A ladder of bounds on the lowest ¹A₁, ³A₁ and ³B₂ levels of HeH₄⁴⁺ (fan of three triangles, R = 2 bohr)

Two electrons move in the continuum around fixed nuclei: H(1), H(2), H(3) and H(4) follow each other at steps of 60° on a circle of radius R about He, where R = 2. In atomic units Ĥ = h₁ + h₂ + 1/r₁₂, with h = −∇²/2 − 2/r_He − 1/r_H(1) − 1/r_H(2) − 1/r_H(3) − 1/r_H(4). Energies omit the nuclear repulsion, 3·1/2 + 4·2/2 + 2·1/3.464 + 1/4 ≈ 6.327. The point group is C2v, with He at (0, 0, −0.58), H(1) at (0, 2.00, −0.58) and H(2) at (0, 1.00, 1.15) and the others placed by symmetry. In each of the sectors ¹A₁ (totally symmetric), ³A₁ and ³B₂ (transforming like y), the levels are E₀ ≤ E₁ ≤ …, with each multiplet counted once. Enclose E₀.

Bounds are rounded outwards (lower ones and ρ down, upper ones up). Percentage gaps come from the printed numbers.

The simplest bound unites the centres. With the hydrogen-like g_A = −∇²/2 − 6/r_A, h = (1/3)g_He + (1/6)g_H(1) + (1/6)g_H(2) + (1/6)g_H(3) + (1/6)g_H(4), so dropping the repulsion and filling each g's shells gives at least −36 for singlets (1s²) and −22.5 for triplets (1s 2s). The states of h below −0.84 are counted by the eigenvalues above 1 of its Birman–Schwinger kernel. Expanding that in 1925 Sturmians, with a bound on the rest, shows that eigenvalue number 29 is at most 0.976, so there are only 28: 12×a₁ + 7×b₂ + 6×b₁ + 3×a₂. Gaussian orbitals |i⟩ approximate those, and b₁ + 2×a₁ + 2×b₂ more allow for correlation. Bounds on their residuals prove h ≥ Σ eᵢ|i⟩⟨i| − 0.84(1 − P), where P projects on all 33. These are the main ones used below, with their radius about the centre of charge, their mean inverse distance from each kind of centre (which shows where they sit) and their e:

orbital | √⟨r²⟩ | ⟨1/r_He⟩ | ⟨1/r_H(1)⟩ | ⟨1/r_H(2)⟩ | e
1a₁ | 1.00 | 1.94 | 0.50 | 0.53 | −4.035
2a₁ | 1.66 | 0.76 | 0.42 | 0.87 | −2.769
1b₂ | 1.86 | 0.62 | 0.64 | 0.61 | −2.703
3a₁ | 2.24 | 0.61 | 0.74 | 0.43 | −2.260
2b₂ | 2.2 | 0.49 | 0.53 | 0.73 | −2.004
4a₁ | 2.4 | 0.59 | 0.42 | 0.44 | −1.752
5a₁ | 2.5 | 0.55 | 0.36 | 0.45 | −1.548
3b₂ | 2.9 | 0.51 | 0.47 | 0.40 | −1.492

¹A₁ has 14·15/2 (a₁⊗a₁) + 9·10/2 (b₂⊗b₂) + 7·8/2 (b₁⊗b₁) + 3·4/2 (a₂⊗a₂) = 184 configurations. ³A₁ has 14·13/2 (a₁⊗a₁) + 9·8/2 (b₂⊗b₂) + 7·6/2 (b₁⊗b₁) + 3·2/2 (a₂⊗a₂) = 151 configurations. ³B₂ has 14·9 (a₁⊗b₂) + 7·3 (b₁⊗a₂) = 147 configurations. Without repulsion a configuration has its bare energy, the sum of its e. A state with an electron outside P is only known to lie above −4.035 − 0.84 = −4.875, a ceiling on every bound from these orbitals. Bazley's projection restores part of the repulsion: by Cauchy–Schwarz, 1/r₁₂ is at least the operator that is (Q r₁₂ Q)⁻¹ on a set Q of configurations and 0 elsewhere, so that replacement lowers every level.

Alone in Q, a configuration is lifted by 1/⟨r₁₂⟩, which is less than its true ⟨1/r₁₂⟩, while the others stay at their bare energies. The lowest few are:

sector | configuration | bare | ⟨r₁₂⟩ | bare + 1/⟨r₁₂⟩ | ⟨1/r₁₂⟩
¹A₁ | (1a₁)² | −4.035 − 4.035 = −8.070 | 1.132 | −7.19 | 1.21
¹A₁ | 1a₁ 2a₁ | −4.035 − 2.769 = −6.804 | 1.835 | −6.26 | 0.753
¹A₁ | 1a₁ 3a₁ | −4.035 − 2.260 = −6.295 | 2.181 | −5.84 | 0.598
¹A₁ | 1a₁ 4a₁ | −4.035 − 1.752 = −5.787 | 2.277 | −5.35 | 0.588
³A₁ | 1a₁ 2a₁ | −4.035 − 2.769 = −6.804 | 2.079 | −6.32 | 0.546
³A₁ | 1a₁ 3a₁ | −4.035 − 2.260 = −6.295 | 2.251 | −5.85 | 0.503
³A₁ | 1a₁ 4a₁ | −4.035 − 1.752 = −5.787 | 2.351 | −5.36 | 0.506
³A₁ | 1a₁ 5a₁ | −4.035 − 1.548 = −5.583 | 2.572 | −5.19 | 0.461
³B₂ | 1a₁ 1b₂ | −4.035 − 2.703 = −6.738 | 2.104 | −6.26 | 0.545
³B₂ | 1a₁ 2b₂ | −4.035 − 2.004 = −6.039 | 2.341 | −5.61 | 0.482
³B₂ | 1a₁ 3b₂ | −4.035 − 1.492 = −5.527 | 2.872 | −5.18 | 0.443
³B₂ | 2a₁ 1b₂ | −2.769 − 2.703 = −5.472 | 2.540 | −5.08 | 0.454

With Q made of all configurations of the lowest orbitals (62 s in all), each sector's first two levels are bounded as follows:

orbitals | size of Q in ¹A₁ | E₀ ≥ | E₁ ≥ | size of Q in ³A₁ | E₀ ≥ | E₁ ≥ | size of Q in ³B₂ | E₀ ≥ | E₁ ≥
1 | 1 | −7.187 | −6.804 | 0 | −6.804 | −6.295 | 0 | −6.738 | −6.039
2 | 3 | −7.168 | −6.295 | 1 | −6.323 | −6.295 | 0 | −6.738 | −6.039
3 | 4 | −7.164 | −6.295 | 1 | −6.323 | −6.295 | 2 | −6.261 | −6.039
4 | 7 | −7.150 | −6.204 | 3 | −6.322 | −5.850 | 3 | −6.254 | −6.039
6 | 10 | −7.146 | −6.202 | 4 | −6.321 | −5.849 | 6 | −6.252 | −5.610
9 | 20 | −7.135 | −6.187 | 11 | −6.309 | −5.848 | 11 | −6.251 | −5.609
13 | 34 | −7.129 | −6.173 | 21 | −6.302 | −5.843 | 21 | −6.237 | −5.607
28 | 133 | −7.119 | −6.163 | 105 | −6.297 | −5.832 | 102 | −6.232 | −5.596
30 | 153 | −7.104 | −6.160 | 123 | −6.293 | −5.831 | 112 | −6.231 | −5.595
33 | 184 | −7.082 | −6.140 | 151 | −6.288 | −5.827 | 147 | −6.227 | −5.589

For a normalized ψ of K symmetrized correlated Gaussians, λ = ⟨Ĥ⟩ is an upper bound and r = (Ĥ − λ)ψ is the residual. If λ < ρ ≤ E₁, then (Ĥ − E₀)(Ĥ − ρ) ≥ 0, which gives Temple's E₀ ≥ λ − ‖r‖²/(ρ − λ). Even with half its kinetic energy, h is certified to stay above −6.8. So with T the electrons' kinetic energy and any s > 0, Ĥ + c ≥ (T + s)/2 for c = 13.6 + s/2. Dividing the product by Ĥ + c discounts the residual's short wavelengths, and gives the weighted bound E₀ ≥ λ − μ(ρ + c)/(ρ − λ) for a certified μ ≥ 2⟨r|(T + s)⁻¹|r⟩. Both norms are rounded up far enough to cover the rounding of λ.

¹A₁ has ρ = −6.14, s = 2 and c = 14.6:

K | λ | ‖r‖² | μ | Temple's bound | weighted bound | seconds
4 | −6.961 | 4.71 | 0.105 | −12.70 | −8.043 | 0.3
8 | −6.996 | 3.53 | 0.0388 | −11.12 | −7.380 | 0.7
16 | −7.0116 | 2.06 | 0.00959 | −9.38 | −7.1047 | 1.5
32 | −7.0148 | 0.831 | 0.00196 | −7.965 | −7.0338 | 3.6
64 | −7.01550 | 0.397 | 0.000313 | −7.469 | −7.01853 | 11
128 | −7.015605 | 0.172 | 3.80×10⁻⁵ | −7.213 | −7.015973 | 36
256 | −7.0156176 | 0.0702 | 5.10×10⁻⁶ | −7.0958 | −7.0156669 | 130

In the last row ρ − λ = 0.8756176, so the weighted bound subtracts 5.10×10⁻⁶·8.46/0.8756176 ≤ 0.0000493.

³A₁ has ρ = −5.827, s = 2 and c = 14.6:

K | λ | ‖r‖² | μ | Temple's bound | weighted bound | seconds
4 | −6.226 | 3.86 | 0.0764 | −15.91 | −7.906 | 0.3
8 | −6.253 | 2.80 | 0.0397 | −12.83 | −7.071 | 0.7
16 | −6.267 | 1.66 | 0.0120 | −10.04 | −6.507 | 1.4
32 | −6.2722 | 0.927 | 0.00264 | −8.36 | −6.3243 | 3.8
64 | −6.27325 | 0.463 | 0.000486 | −7.32 | −6.28281 | 10
128 | −6.27341 | 0.210 | 7.27×10⁻⁵ | −6.744 | −6.27484 | 33
256 | −6.273441 | 0.0726 | 9.72×10⁻⁶ | −6.437 | −6.273633 | 130

In the last row ρ − λ = 0.446441, so the weighted bound subtracts 9.72×10⁻⁶·8.773/0.446441 ≤ 0.000192.

³B₂ has ρ = −5.589, s = 5 and c = 16.1:

K | λ | ‖r‖² | μ | Temple's bound | weighted bound | seconds
4 | −6.133 | 3.38 | 0.0762 | −12.35 | −7.606 | 0.3
8 | −6.185 | 2.72 | 0.0417 | −10.75 | −6.921 | 0.7
16 | −6.205 | 1.42 | 0.0109 | −8.52 | −6.391 | 1.3
32 | −6.2106 | 0.795 | 0.00282 | −7.49 | −6.2583 | 3.2
64 | −6.21179 | 0.332 | 0.000454 | −6.745 | −6.21946 | 8.1
128 | −6.21198 | 0.178 | 6.47×10⁻⁵ | −6.498 | −6.21308 | 32
256 | −6.212011 | 0.0733 | 8.85×10⁻⁶ | −6.330 | −6.212161 | 120

In the last row ρ − λ = 0.623011, so the weighted bound subtracts 8.85×10⁻⁶·10.511/0.623011 ≤ 0.000150.

Here are the lower bounds together. In brackets is each one's gap to the best upper bound, relative to the ionization energy (the ion's ground energy, from a separate trial function, less this level's upper bound: −4.032 + 7.015 = 2.983 for ¹A₁, −4.032 + 6.273 = 2.241 for ³A₁, −4.032 + 6.212 = 2.180 for ³B₂).

method | ¹A₁ | ³A₁ | ³B₂
united centres | −36 (972%) | −22.5 (724%) | −22.5 (747%)
bare | −8.070 (35%) | −6.804 (24%) | −6.738 (24%)
Bazley, one configuration | −7.187 (5.7%) | −6.323 (2.2%) | −6.263 (2.3%)
Bazley, 33 orbitals | −7.082 (2.2%) | −6.288 (0.65%) | −6.227 (0.69%)
Temple | −7.0958 (2.7%) | −6.437 (7.3%) | −6.330 (5.4%)
weighted | −7.0156669 (0.0017%) | −6.273633 (0.0086%) | −6.212161 (0.0069%)
E₀ ∈ | [−7.0156669, −7.0156176] | [−6.273633, −6.273441] | [−6.212161, −6.212011]

³A₁ − ¹A₁ is in [0.7419846, 0.7422259], and the first row whose bound on ³A₁ proves that order is "bare". ³B₂ − ¹A₁ is in [0.8034566, 0.8036559], and the first row whose bound on ³B₂ proves that order is "bare". Adding at least 6.327 for the centres puts ¹A₁ above −0.689, at least 2.158 above separated ground-state He + H⁺ + H⁺ + H⁺ + H⁺ (at most −(2 − 5/16)² ≤ −2.847, by a screened 1s² trial function). Adding at least 6.327 for the centres puts ³A₁ above 0.053, at least 2.553 above separated ground-state He⁺ + H + H⁺ + H⁺ + H⁺ (−2 − 1/2 = −2.5). The lowest triplet is ³A₁, as the same methods give ³B₂ ≥ −6.212161, ³B₁ ≥ −5.661 and ³A₂ ≥ −5.211. The last trial functions have these means, which are not bounds (Σ runs over the electrons, and equivalent centres are averaged):

state | kinetic energy | r₁₂ | 1/r₁₂ | Σ1/r_He | Σ1/r_H(1) | Σ1/r_H(2)
¹A₁ | 2.830 | 1.48 | 0.897 | 3.226 | 1.013 | 1.132
³A₁ | 3.083 | 2.22 | 0.506 | 2.624 | 0.915 | 1.392
³B₂ | 2.748 | 2.27 | 0.499 | 2.441 | 1.145 | 1.144